A moment hierarchy for spins 1 on a triangulated polyhedron with 16 vertices

All 16 sites have spin s = 1. H = Σ J Sᵢ·Sⱼ over 42 bonds:
J = 1 on the path 1–2–…–16, 1–3, 1–8, 1–14, 2–5, 2–13, 2–14, 3–5, 3–7, 3–8, 4–6, 4–7, 5–11, 5–13, 6–9, 6–10, 6–11, 7–9, 8–14, 8–16, 9–12, 9–16, 10–12, 11–13, 12–15, 12–16, 13–15, 14–16
It has 4.3×10⁷ states and 8 site symmetries. Enclose its ground-state energy E₀.

Bounds are rounded outwards (lower ones down, upper ones up). Gaps and percentages come from the printed bounds.

Luttinger–Tisza. As a matrix, J + diag(μ) ⪰ 0 for μ = 2.17 on {1,4,10,15}, 2.65 on {2,7,11,16}, 2.44 on {3,6,12,14} and 2.25 on {5,8,9,13}. Then H + ½Σ μSᵢ² is a sum of squares, and E₀ ≥ −½Σ μ s(s+1) = −½(4×2.17×2 + 4×2.65×2 + 4×2.44×2 + 4×2.25×2) ≥ −38.040. With s² instead, unentangled states have ⟨H⟩ ≥ −19.020.

Or split H into solvable pieces and their symmetry images, and add up the minima. S(A) sums the spins on the sites A:
  0.25 S(1,2,3)² ≥ 0 [8 images]
  0.25 S(1,3,8)² ≥ 0 [8 images]
  0.25 S(2,3,5)² ≥ 0 [8 images]
  0.25 S(2,5,13)² ≥ 0; likewise S(5,11,13)², S(7,8,9)² and S(8,9,16)²
Pairs in several pieces get their full J: 2×0.5 = 1 on 1–2, 1–3, 1–8, 2–3, 2–5, 3–5, 5–13 (and pairs equivalent by symmetry). Subtract the squares' s(s+1) terms, 21×2 = 42. So E₀ ≥ −42.

From above, couple spins of sizes a and b to c (a ⊗ b → c), step by step. In a coupled state Sᵢ acts as gᵢS(A) (projection theorem), with g = 1 at first. Joining A to B adds the energy K times the product S(A)·S(B), where K = Σ J gᵢgⱼ over the bonds between them:
  Align S(1,13,16) to 3: g = 1/3.
  Align S(2,8) to 2: g = 1/2.
  Align S(3,6) to 2: g = 1/2.
  Align S(5,7) to 2: g = 1/2.
  Align S(9,11) to 2: g = 1/2.
  Align S(12,14) to 2: g = 1/2.
  S(9,11) with S₁₀, 2 ⊗ 1 → 1: product (2 − 6 − 2)/2 = −3, K = 2×1×(1/2) = 1, energy −3; g scales by (6 − 3)/2 = 3/2 and −1/2.
  S(3,6) with S(5,7), 2 ⊗ 2 → 2: product (6 − 6 − 6)/2 = −3, K = 4×1×(1/2)×(1/2) = 1, energy −3; g scales by 1/2 and 1/2.
  S(2,8) with S(9,10,11), 2 ⊗ 1 → 3: product (12 − 6 − 2)/2 = 2, K = 1×(1/2)×(3/4) = 0.375, energy 0.75; g scales by (6 + 2)/12 = 2/3 and 1/3.
  S(1,13,16) with S(12,14), 3 ⊗ 2 → 3: product (12 − 12 − 6)/2 = −3, K = 5×1×(1/3)×(1/2) = 5/6, energy −2.5; g scales by (12 − 3)/12 = 3/4 and 1/4.
  S(3,5,6,7) with S₄, 2 ⊗ 1 → 1: product (2 − 6 − 2)/2 = −3, K = 4×1×(1/4) = 1, energy −3; g scales by (6 − 3)/2 = 3/2 and −1/2.
  S(2,8,9,10,11) with S(3…7), 3 ⊗ 1 → 2: product (6 − 12 − 2)/2 = −4, K = 4×1×(1/3)×(3/8) + 4×1×(1/4)×(3/8) + 1×(−1/6)×(3/8) = 0.8125, energy −3.25; g scales by (12 − 4)/6 = 4/3 and −1/3.
  S(2…11) with S₁₅, 2 ⊗ 1 → 3: product (12 − 6 − 2)/2 = 2, K = 0, energy 0; g scales by (6 + 2)/12 = 2/3 and 1/3.
  S(1,12,13,14,16) with S(2…11,15), 3 ⊗ 3 → 0: product (0 − 12 − 12)/2 = −12, K = 157/216, energy −157/18.
So E₀ ≤ −3×3 + 0.75 − 2.5 − 3.25 − 157/18 = −409/18, with S = 0.

Matrix-product states of spin 0 keeping 10, 30, 100 and 300 multiplets (7 s) certify E₀ ≤ −24.723, −25.457, −25.693 and −25.723. From below, minimize ⟨H⟩ over moments that obey ⟨O†O⟩ ≥ 0 for O in a growing span of operators, and two commutator conditions that any ground state meets. Quadratics are Sᵢ·Sⱼ, Sᵢ×Sⱼ and the symmetric traceless tensors SᵢᵃSⱼᵇ (also with i = j). Gaps are relative to the best trial energy, −25.723:
  the identity and the 16 spins, which is Luttinger–Tisza with the best μ (23 moments, <0.1 s): E₀ ≥ −37.947, gap 48%
  + quadratics on the 42 bonds (412 moments, 0.3 s): E₀ ≥ −27.839, gap 8.2%
  + quadratics on 100 pairs within distance 2 (1010 moments, 1 s): E₀ ≥ −27.107, gap 5.4%
  + quadratics on all 120 pairs (1031 moments, 2 s): E₀ ≥ −27.033, gap 5.1%
  + ⟨[H, Sᵢ·Sⱼ×Sₖ]⟩ = 0 (1031 moments, 1 s): E₀ ≥ −27.006, gap 5.0%
  + ⟨[O†, [H, O]]⟩ ≥ 0 (1031 moments, 6 s): E₀ ≥ −26.866, gap 4.4%
So −1.6792 ≤ E₀/16 ≤ −1.6076. Entanglement gains at least −19.02 + 25.723 = 6.703, and the enclosure's width, 1.143, is 17% of that.

The quadratics gain 10.914 in reaching −27.033. That bound falls to −28.474 (13% of the gain lost) without Sᵢ·Sⱼ, falls to −33.341 (58% of the gain lost) without Sᵢ×Sⱼ and barely changes without the tensors.

Uncertified mean ⟨Sᵢ·Sⱼ⟩ in the last relaxation (trial state in brackets), for 54 of the 120 pairs:
  distance 1: −0.849 (−0.913) on 4 pairs like 1–2, −0.628 (−0.641) on 8 pairs like 1–3, −0.897 (−0.939) on 4 pairs like 1–8, −0.539 (−0.388) on 8 pairs like 2–3, −0.824 (−0.956) on 8 pairs like 2–5, −0.481 (−0.424) on 8 pairs like 3–5, −0.047 (0.477) on 2 pairs like 5–13
  distance 2: −0.226 (−0.331) on 4 pairs like 1–4
  distance 3: −0.459 (−0.407) on 8 pairs like 1–6
The pieces' gap of 63% arises as the trial state's unrounded correlations give 0.25 S(1,2,3)² ≈ 0.53 against 0, 0.25 S(1,3,8)² ≈ 0.50 against 0, 0.25 S(2,3,5)² ≈ 0.62 against 0 and 0.25 S(2,5,13)² ≈ 0.78 against 0.

With ⟨H⟩ at most the trial energy, quadratics and commutators certify that in any ground state ⟨Sᵢ·Sⱼ⟩, averaged over the 2 pairs like 5–13, is in [−1.326, 0.949], which leaves its sign open. Likewise S(S+1) ≤ 8.5, so the total spin is at most 2.